A sum of squares for a Kitaev–Γ model on an open chain of three sites

Each site has a spin ½ with Pauli matrices X, Y, Z, and a string is a product of these. Enclose the lowest eigenvalue E₀ of
  (a) H = −X₁X₂ − Z₂Z₃ + 2Y₁Z₂ + 2Z₁Y₂ + 2X₂Y₃ + 2Y₂X₃
  (b) H = −2Z₁Z₂ − 2X₂X₃ + X₁Y₂ + Y₁X₂ + Y₂Z₃ + Z₂Y₃

Bounds are rounded outwards (lower ones down, upper ones up). Unless stated otherwise, percentages come from the rounded numbers as printed.

(a) Giving each term its own lowest eigenvalue, E₀ ≥ −10. The aim is to write the energy as a constant plus squares A†A, whose means cannot be negative. In A†A, two strings with real coefficients leave a cross term only if they commute, and a relative factor i reverses that. Take
  A₁ = 3Y₁Z₂ − 7iZ₁X₂Z₃ + 4iZ₁Z₂Y₃ − 6Y₁Z₃
    A₁†A₁ = 110 − 24X₁Y₃ − 36Z₂Z₃ + 56Y₂X₃ − 84X₁X₂
  A₂ = 1 + 2Y₂X₃ + 3iY₁X₂X₃ − 3iX₁Z₂X₃ − iZ₁X₂Z₃ + 3iX₁Y₂Z₃
    A₂†A₂ = 33 + 4Y₂X₃ + 18Y₁Z₂ + 12X₁X₂ + 6X₁Y₃ + 18Z₁Y₂ + 18X₂Y₃
Let W = A₁†A₁ + 4A₂†A₂, and compare it with the energy term by term:
operator | coefficient in W | in 36H
X₁X₂ | −84 + 4·12 = −36 | −36
Z₂Z₃ | −36 | −36
Y₁Z₂ | 4·18 = 72 | 72
Z₁Y₂ | 4·18 = 72 | 72
X₂Y₃ | 4·18 = 72 | 72
Y₂X₃ | 56 + 4·4 = 72 | 72
X₁Y₃ | −24 + 4·6 = 0 | 0
1 | 110 + 4·33 = 242 | 0
So 36H = W − 242. As ⟨W⟩ ≥ 0, E₀ ≥ −121/18 ≥ −6.7223.

For an upper bound, take the state (unnormalized, with Z = 1 on ↑):
  7|↑↑↑⟩ + 2|↑↑↓⟩ − 3i|↑↓↑⟩ − 6i|↑↓↓⟩ − 4i|↓↑↑⟩ − i|↓↑↓⟩ + 3|↓↓↑⟩ on sites 1, 2 and 3, with ⟨X₁X₂⟩ = ⟨Z₂Z₃⟩ = 39/62, ⟨Y₁Z₂⟩ = ⟨X₂Y₃⟩ = −39/62, ⟨Z₁Y₂⟩ = ⟨Y₂X₃⟩ = −45/62
This gives ⟨H⟩ = −39/62 − 39/62 + 2·(−39/62) + 2·(−45/62) + 2·(−39/62) + 2·(−45/62) = −207/31 ≤ −6.6774.

Hence −6.7223 ≤ E₀ ≤ −6.6774, a gap of 0.67% of the trial energy's depth below the spectrum's mean (at 0). Numerically (uncertified) E₀ ≈ −6.6904, so the lower bound has 71% of the slack. Of the unrounded lower bound's slack in the ground state, in shares rounded to add up, the squares in turn hold 17%, 83%.

(b) Term by term, E₀ ≥ −8. Take
  A₁ = 6 − 9X₁Y₂ + 9Y₁X₂ − 9Y₂Z₃ + 9Z₂Y₃ − iX₁Z₂X₃ + iZ₁X₂Z₃ − 11X₁Z₃
    A₁†A₁ = 483 + 90X₁Y₂ + 86Y₁X₂ + 90Y₂Z₃ + 86Z₂Y₃ − 6X₁Z₃ − 180Z₁Z₂ − 180X₂X₃
Let W = A₁†A₁:
operator | in W | in 90H
Z₁Z₂ | −180 | −180
X₂X₃ | −180 | −180
X₁Y₂ | 90 | 90
Y₁X₂ | 86 | 90
Y₂Z₃ | 90 | 90
Z₂Y₃ | 86 | 90
X₁Z₃ | −6 | 0
1 | 483 | 0
So 90H = W − 483 + 4Y₁X₂ + 4Z₂Y₃ + 6X₁Z₃. As ⟨W⟩ ≥ 0 and no string's mean exceeds 1 in size, E₀ ≥ (−483 − 4 − 4 − 6)/90 = −497/90 ≥ −5.5223.

For an upper bound, take the state:
  5|↑↑↑⟩ − 3i|↑↑↓⟩ − 2i|↑↓↑⟩ + 2|↑↓↓⟩ + |↓↑↑⟩ − i|↓↑↓⟩ − 4i|↓↓↑⟩ on sites 1, 2 and 3, with ⟨X₁Y₂⟩ = ⟨Y₁X₂⟩ = ⟨Y₂Z₃⟩ = ⟨Z₂Y₃⟩ = −2/3, ⟨Z₁Z₂⟩ = ⟨X₂X₃⟩ = 2/3
This gives ⟨H⟩ = −2·(2/3) − 2·(2/3) − 2/3 − 2/3 − 2/3 − 2/3 = −16/3 ≤ −5.3333.

Hence −5.5223 ≤ E₀ ≤ −5.3333, a gap of 3.5% of the trial energy's depth below the spectrum's mean (at 0). Numerically E₀ ≈ −5.3589, so the lower bound has 86% of the slack.